Temple's bound with a proved gap for a 16-site piece of the square lattice in the Hubbard model

The sites, with one orbital each, lie on a square grid:

 1   2   3   4   5   6
 7   8   9  10  11  12
13  14          15  16

The 22 nearest-neighbour bonds are 1–2–3–4–5–6, 7–8–9–10–11–12, 13–14, 15–16, 1–7, 2–8, 3–9, 4–10, 5–11, 6–12, 7–13, 8–14, 11–15 and 12–16. The Hamiltonian is H = −t Σ hᵢⱼ + U Σ nᵢ↑nᵢ↓, where hᵢⱼ = Σσ (c†ᵢσ cⱼσ + h.c.) hops along a bond. Here t = 1 and U = 2, so energies are in units of t.

With four electrons and total spin 0, this finite lattice model has 5,440 multiplets, with energies E₀ ≤ E₁ ≤ …. We bound E₀ from both sides, using only products of the Hamiltonian with vectors.

Bounds are rounded outwards: lower ones (including Temple's ρ) down, and upper ones (the mean energies) up. Differences and percentages come from the printed numbers.

Temple's inequality says that a state with mean energy m and variance σ² gives E₀ ≥ m − σ²/(ρ − m), provided that m < ρ ≤ E₁. It follows from ⟨(H − E₀)(H − ρ)⟩ ≥ 0. A Ritz value for E₁ is an upper bound, so it can't serve as ρ. But the repulsion is positive, so no level Eⱼ falls as U grows, and at U = 0 all are known. The one-electron levels are ±2.9403, ±2.5754, ±1.8456, ±1.1769, ±1.0948, ±0.7263, ±0.4126 and ±0.1853. Listing their occupations from the lowest up, the free singlets begin:

level | occupations | energy
E₀ | 22 | −11.0314
E₁ | 211 | −10.3016
E₂ | 121 | −9.9367
E₃ | 2101 | −9.6329
E₄ | 202 | −9.5718
E₅ | 21001 | −9.5508

So ρ = −10.302 is valid at U = 2. The trial states are Lanczos vectors grown from the free ground singlet, which has Σ⟨nᵢ↑nᵢ↓⟩ = 2×0.0065 + 2×0.0236 + 2×0.0122 + 2×0.0209 + 2×0.0613 + 2×0.0163 + 2×0.0036 + 2×0.0057 = 0.3002, and so m ≈ −11.0314 + 2×0.3002. The tridiagonal matrix begins with −10.43, −2.53, −2.39, 2.58, 1.66 on its diagonal and 1.00, 2.89, 4.22, 6.67 beside it. Lehmann's bound is Temple's for the vector of the same Krylov space that makes it highest. Widths are shares of the 0.150 that m gains in all.

Lanczos steps | m ≥ E₀ | σ² | ρ − m | Temple | width | Lehmann | width
0 | −10.4308 | 0.998 | 0.1288 | −18.2 | 5179% | −18.2 | 5179%
1 | −10.555 | 0.127 | 0.253 | −11.06 | 337% | −11.01 | 303%
2 | −10.573 | 0.0438 | 0.271 | −10.74 | 111% | −10.69 | 78%
3 | −10.5771 | 0.01705 | 0.2751 | −10.640 | 42% | −10.617 | 27%
4 | −10.579 | 0.00595 | 0.277 | −10.601 | 15% | −10.593 | 9.3%
6 | −10.58019 | 0.000880 | 0.27819 | −10.5834 | 2.1% | −10.5822 | 1.3%
8 | −10.58035 | 0.000154 | 0.27835 | −10.58091 | 0.37% | −10.58067 | 0.21%
10 | −10.580379 | 0.000026 | 0.278379 | −10.580473 | 0.063% | −10.580433 | 0.036%
12 | −10.5803837 | 0.0000030 | 0.2783837 | −10.580395 | 0.0075% | −10.580391 | 0.0049%

Taking E₀ ≈ −10.5803837, after one step the upper bound is off by 0.025 and Temple's by 0.48. The inequality allows the admixed states to sit at ρ, 0.278 above E₀, while their typical excitation energy σ²/(m − E₀) is 0.127/0.025 ≈ 5.1. The numerical E₁ ≈ −9.847 in place of ρ would narrow Temple's last bracket by a factor of 2.63. Temple's last bound is −10.580395, and Lehmann's best gives −10.580391 ≤ E₀ ≤ −10.5803837. This singlet is nondegenerate, with the next at least 0.2783837 higher.